Second-order bounds on the Al–Si spin correlation in triplet AlSi⁺

AlSi⁺ has a bond of 2.82 Å, with z pointing from Al to Si. Ĥ is the Coulomb Hamiltonian of 6 electrons (20 more are frozen) in 8 orbitals: 7σ² 8σ² 9σ¹ 3π¹ of Hartree–Fock (ROHF) in cc-pVTZ, and the 4 virtual combinations closest to the STO-3G space. Its rounded integrals define a finite-basis problem, not the continuum one. Energies are in Eh, with totals counted from E(ROHF) = −530.544 Eh. The spin-averaged Fock levels are 7σ −0.777 (86% on Si), 8σ −0.598 (83% on Al), 9σ −0.335 (71% on Si), 3π −0.315/−0.086, 4π 0.030/0.032 and 10σ 0.114 (72% on Al). Percentages are uncertified weights of orbitals on atoms and, below, of vectors in excitations i → a of the ROHF determinant (only the largest are listed).

ψ is the lowest of 384 ³B₂ states (in C₂v), and A is the Al–Si spin correlation, the scalar product of the valence spins on the two atoms. Operators are projected on these states. Atomic orbitals are the valence STO-3G functions, projected on the active orbitals and Löwdin-orthogonalized. Enclose ⟨A⟩ in ψ with a width quadratic in the error of the trial states φ: configuration interaction truncated by excitation rank. A sharp floor under the second level may be used. Bounds are rounded outwards. Widths are taken from the printed bounds; other table entries, intermediate steps and diagnostics use unrounded values.

As exceptions, shares of the width and ratios quoted in the text come from the printed numbers. The bound s on the sine of φ's angle to ψ is rounded up.

On the ³B₂ states, verified factorizations give A₋ = −3 ≤ A ≤ A₊ = 0.25. The second ³B₂ level (77% 8σ → 9σ), rounded down, is β = 0.110. A verified Cholesky factorization of Ĥ − β plus a rank-one term proves that only ψ lies below it (this step needs the whole matrix, and is not timed below). Let E and a be the means in φ, r = (Ĥ − E)φ, σ = ‖r‖ and f = (A − a)φ. By Temple and Eckart, the sine of φ's angle to ψ is at most s = σ/√(σ² + (β − E)²).

For x ⊥ φ, subtracting [Ĥ, |x⟩⟨φ| − |φ⟩⟨x|] from A leaves ⟨A⟩ unchanged since ψ is an eigenstate (the hypervirial theorem). In φ, the mean becomes a′ = a − 2⟨r, x⟩ and the spread ρ = ‖f − Kx‖, where K is Ĥ − E projected off φ. Splitting ψ along and across φ then puts ⟨A⟩ between a′ ∓ 2sρ + s²(A∓ − a′ ∓ 2σ‖x‖), and solving Kx ≈ f removes the term linear in s.

CISDTQ has E = −0.0449 and σ = 0.002042, so s = 0.002042/√(0.002042² + 0.1549²) ≈ 0.0132. It has a = 0.009012, ‖f‖ = 0.3066 and ⟨r, f⟩ = 6.85×10⁻⁷. On f, K has mean 0.54265 and root mean square 0.60612, so the best multiple is x = (0.54265/0.60612²) f = 1.48 f, with ρ = 0.3066×√(1 − (0.54265/0.60612)²) ≈ 0.137. With x minimizing ρ among m vectors f, Kf, …:
m | ms | ρ | ‖x‖ | a′ | 2sρ | lower | upper
0 | – | 0.307 | 0 | 0.009012 | 0.00808 | 0.000 | 0.018
1 | 1 | 0.137 | 0.453 | 0.009010 | 0.00360 | 0.0048 | 0.0127
2 | 5 | 0.0677 | 0.639 | 0.009013 | 0.00179 | 0.0067 | 0.0109
4 | 8 | 0.0182 | 0.756 | 0.009011 | 0.000481 | 0.0080 | 0.0096
8 | 12 | 0.00365 | 0.774 | 0.009011 | 9.63×10⁻⁵ | 0.00839 | 0.00915
16 | 17 | 0.000104 | 0.776 | 0.009011 | 2.75×10⁻⁶ | 0.00848 | 0.00906

At m = 16 the bounds are 0.009011 − 2.75×10⁻⁶ − 0.000174×(3.009 + 0.0032) and 0.009011 + 2.75×10⁻⁶ + 0.000174×(0.241 + 0.0032). The two terms in ρ are then 0.95% of the width, against 90% at m = 0. The last x is 42% 7σ → 9σ, 18% 8σ → 10σ and 13% 7σ → 10σ, and its largest contributions to a′ − a are −4.3×10⁻⁶ (7σ² 8σ 9σ → 3π 4π 10σ²), 3.1×10⁻⁶ (7σ² 8σ² → 9σ 3π 4π 10σ) and 2.9×10⁻⁶ (7σ² 8σ² 9σ → 3π 4π³ 10σ).

Diagonalization gives 0.00901, from which these errors are counted. Each row uses the first m within 15% of its best width (before clipping to A's range), and the last column divides its width by 0.0152, the distance from ROHF's 0.0242 to the uncertified true 0.0090 (A₋ or A₊ marks a bound no better than that):
φ | dimension | σ | s | error of a | of the last a′ | width at m = 0 | m used | lower | upper | relative width
ROHF | 1 | 0.184 | 0.859 | 0.015 | 0.00063 | 3.0 | 1 | −2.6 | A₊ | 190
CIS | 11 | 0.173 | 0.832 | −0.0078 | 0.00093 | 3.0 | 1 | −2.5 | A₊ | 180
CISD | 81 | 0.0416 | 0.262 | 0.00086 | 5.2×10⁻⁵ | 0.55 | 4 | −0.22 | 0.05 | 18
CISDT | 221 | 0.0343 | 0.218 | −0.00039 | −2.8×10⁻⁵ | 0.43 | 4 | −0.15 | 0.04 | 12
CISDTQ | 349 | 0.00204 | 0.0132 | 1.1×10⁻⁶ | −1.3×10⁻⁸ | 0.018 | 16 | 0.00848 | 0.00906 | 0.038
CISDTQ5 | 383 | 0.000877 | 0.00567 | −2.0×10⁻⁶ | −1.2×10⁻⁸ | 0.0071 | 16 | 0.00891 | 0.00902 | 0.0072

From CIS to CISDTQ5, s falls 150-fold, the plain width 420-fold and the corrected one 25000-fold. The ROHF value, 0.024221, is first excluded by CISDTQ, and CISDTQ5 proves that correlation in this space lowers ⟨A⟩ by 0.01520 to 0.01532. ⟨A⟩ is positive, as CISDTQ is the first to prove.

Changing Al–Si from 2.82 Å, with new orbitals, CISDTQ5 gives:
Al–Si | ROHF | range | s | m | ρ | a′ | lower | upper
2.50 Å | 0.007 | [−3, 0.25] | 0.0079 | 16 | 0.00017 | −0.02733 | −0.02752 | −0.02730
3.30 Å | 0.029 | [−3, 0.25] | 0.0029 | 16 | 2.0×10⁻⁵ | 0.027364 | 0.027340 | 0.027366
3.80 Å | 0.022 | [−3, 0.25] | 0.0012 | 16 | 2.3×10⁻⁵ | 0.0230772 | 0.0230727 | 0.0230776
4.50 Å | 0.009 | [−3, 0.25] | 0.00032 | 16 | 4.2×10⁻⁶ | 0.0095796 | 0.0095793 | 0.0095797

So ⟨A⟩ is higher at 3.30 Å than at any other value shown, and it has opposite signs at 2.50 Å and 2.82 Å.